Effective mass along ∇x from the ground state's density, in a face-centred cubic lattice with space group F4̄3m

In the infinite continuum, H = −∇² + (∇²√ρ)/√ρ has ground state √ρ, where

ρ = 1 + 0.35 C₁ − 0.25 C₂ − 0.4 C₃
C₁ = cos x cos y cos z
C₂ = sin x sin y sin z
C₃ = cos 3x cos y cos z + cyclic

For small k along ∇x the lowest band is φ|k|². Bound φ = m/m*, which is also a mean-field condensate's superfluid fraction at this density. “+ cyclic” adds the two images, under x → y → z → x, of all the terms before it in its sum.

Bounds are rounded outwards (lower ones down, upper ones up). Percentages come from the printed numbers.

For periodic u, the state √ρ exp(iκ(x + u)) has energy κ²J, where J = ⟨ρ|∇(x + u)|²⟩ is a mean over the cell. The best u is exact to order κ², so φ = min J. Subdividing the cell proves 0.14 ≤ ρ ≤ 1.86, so φ ≥ 0.14. By Cauchy–Schwarz, any conserved current also gives a lower bound. A uniform one gives φ ≥ 1/⟨1/ρ⟩ ≥ 0.90, and straight streamlines (Leggett) the mean of each line's harmonic mean, φ ≥ 0.90. At fixed x, ρ averages to 1, so no u(x) improves on φ ≤ 1.

Any u has a residual r = ∇·ρ∇(x + u), and correcting it would lower J by exactly ⟨r (−∇·ρ∇)⁻¹ r⟩. Replacing ρ there by its extremes puts the minimum between J − R/0.14 and J − R/1.86, where R = ⟨r (−∇²)⁻¹ r⟩. These 25 waves are needed, with −∇²f = tf:

wave | t | mean square
f₁ = cos x sin y sin z | 3 | 1/8
f₂ = sin x cos y cos z | 3 | 1/8
f₃ = sin 3x cos y cos z | 11 | 1/8
f₄ = sin x cos 3y cos z + sin x cos y cos 3z | 11 | 1/4
f₅ = sin 2x | 4 | 1/2
f₆ = sin 2x cos 2y + sin 2x cos 2z | 8 | 1/2
f₇ = sin 2y sin 2z | 8 | 1/4
f₈ = cos 2x sin 2y sin 2z | 12 | 1/8
f₉ = sin 2x cos 2y cos 2z | 12 | 1/8
f₁₀ = sin 4x | 16 | 1/2
f₁₁ = sin 4x cos 2y + sin 4x cos 2z | 20 | 1/2
f₁₂ = sin 2x cos 4y + sin 2x cos 4z | 20 | 1/2
f₁₃ = sin 4y sin 2z + sin 2y sin 4z | 20 | 1/2
f₁₄ = cos 4x sin 2y sin 2z | 24 | 1/8
f₁₅ = sin 4x cos 2y cos 2z | 24 | 1/8
f₁₆ = cos 2x sin 4y sin 2z + cos 2x sin 2y sin 4z | 24 | 1/4
f₁₇ = sin 2x cos 4y cos 2z + sin 2x cos 2y cos 4z | 24 | 1/4
f₁₈ = sin 4x cos 4y + sin 4x cos 4z | 32 | 1/2
f₁₉ = sin 6x | 36 | 1/2
f₂₀ = sin 4x cos 4y cos 2z + sin 4x cos 2y cos 4z | 36 | 1/4
f₂₁ = sin 2x cos 4y cos 4z | 36 | 1/8
f₂₂ = sin 6x cos 2y + sin 6x cos 2z | 40 | 1/2
f₂₃ = sin 2x cos 6y + sin 2x cos 6z | 40 | 1/2
f₂₄ = sin 6x cos 2y cos 2z | 44 | 1/8
f₂₅ = sin 2x cos 6y cos 2z + sin 2x cos 2y cos 6z | 44 | 1/4

∇x·∇C₁ = −f₂, ∇x·∇C₂ = f₁ and ∇x·∇C₃ = −3 f₃ − f₄. So u = 0 has r = −0.25 f₁ − 0.35 f₂ + 1.2 f₃ + 0.4 f₄ and R = 0.25²×(1/8)/3 + 0.35²×(1/8)/3 + 1.2²×(1/8)/11 + 0.4²×(1/4)/11 ≈ 0.02771, giving 0.802 ≤ φ ≤ 0.986, which gains nothing from below. Next vary u in f₁, f₂, f₃ and f₄.

−∇·(C₁∇f₁) = (1/2) f₇ + (3/4) f₈
−∇·(C₂∇f₁) = (1/4) f₅ − (1/2) f₆ + (3/4) f₉
−∇·(C₃∇f₁) = −(1/4) f₈ + (3/4) f₁₃ + f₁₄ + f₁₆
−∇·(C₁∇f₂) = (1/4) f₅ + (1/2) f₆ + (3/4) f₉
−∇·(C₂∇f₂) = (1/2) f₇ − (3/4) f₈
−∇·(C₃∇f₂) = (1/4) f₅ + (1/4) f₉ + (1/2) f₁₀ + (3/4) f₁₁ + (3/4) f₁₂ + f₁₅ + f₁₇
−∇·(C₁∇f₃) = (3/4) f₅ + f₆ + (5/4) f₉ + (3/2) f₁₀ + (7/4) f₁₁ + 2 f₁₅
−∇·(C₂∇f₃) = (5/4) f₈ − 2 f₁₄
−∇·(C₃∇f₃) = (1/2) f₆ + (3/2) f₉ + (5/4) f₁₁ + (5/4) f₁₂ + 3 f₁₅ + (3/2) f₁₇ + 2 f₁₈ + (9/4) f₁₉ + (9/4) f₂₀ + (5/2) f₂₂ + (11/4) f₂₄
−∇·(C₁∇f₄) = f₆ + (5/2) f₉ + (7/4) f₁₂ + 2 f₁₇
−∇·(C₂∇f₄) = −2 f₇ + (5/2) f₈ + (7/4) f₁₃ − 2 f₁₆
−∇·(C₃∇f₄) = (1/2) f₅ + (5/4) f₁₁ − (5/4) f₁₂ + 3 f₁₅ + (3/2) f₁₇ + 2 f₁₈ + (9/4) f₂₀ + (9/2) f₂₁ + (5/2) f₂₃ + (11/4) f₂₅

With coefficients c₁, c₂, c₃ and c₄, J = 1 + 0.0625 c₁ + 0.0875 c₂ − 0.3 c₃ − 0.2 c₄ + 0.375 c₁² + 0.375 c₂² + 1.375 c₃² + 2.75 c₄². Near its minimum, u = −0.08 f₁ − 0.12 f₂ + 0.11 f₃ + 0.04 f₄ has J ≈ 0.97234 and
r = −0.01 f₁ + 0.01 f₂ − 0.01 f₃ − 0.04 f₄ − 0.027375 f₅ + 0.0005 f₆ − 0.021 f₇ + 0.110875 f₈ − 0.012625 f₉ − 0.08175 f₁₀ − 0.028375 f₁₁ − 0.0255 f₁₂ − 0.0065 f₁₃ − 0.087 f₁₄ + 0.055 f₁₅ − 0.052 f₁₆ + 0.014 f₁₇ + 0.12 f₁₈ + 0.099 f₁₉ + 0.135 f₂₀ + 0.072 f₂₁ + 0.11 f₂₂ + 0.04 f₂₃ + 0.121 f₂₄ + 0.044 f₂₅.
Then R ≈ 0.00134 (its largest parts being 17% from f₁₈, 16% from f₁₀ and 11% from f₂₂), so 0.9627 ≤ φ ≤ 0.9717. The best u has the symmetry of ∇x·∇ρ, and all such waves up to a cutoff give:

symmetrized waves in u | J ≤ | φ ≥ | φ ≤ | width/(1 − φ) | time
9 with t ≤ 11 | 0.9722 | 0.9639 | 0.9716 | 26% | 1 ms
23 with t ≤ 24 | 0.9718 | 0.9665 | 0.9714 | 17% | 1 ms
53 with t ≤ 44 | 0.97096 | 0.97052 | 0.97092 | 1.4% | 2 ms
125 with t ≤ 83 | 0.970889 | 0.970832 | 0.970885 | 0.18% | 3 ms
277 with t ≤ 147 | 0.9708789 | 0.9708713 | 0.9708784 | 0.024% | 6 ms
569 with t ≤ 244 | 0.97087736 | 0.97087669 | 0.97087731 | 0.0021% | 18 ms

So 1.02999626 ≤ m*/m ≤ 1.02999692. Second order in ρ − 1 gives 1 − 0.02771, which is provably too high, by about 4.9% of 1 − φ.

Changing the modulation gives:

ρ | second order | certified φ
1 + 0.175 C₁ − 0.125 C₂ − 0.2 C₃ | 0.9931 | [0.9929, 0.9930]
1 + 0.35 C₁ − 0.4 C₃ | 0.9749 | [0.9737, 0.9738]
1 + 0.35 C₁ − 0.25 C₂ | 0.9923 | [0.9922, 0.9923]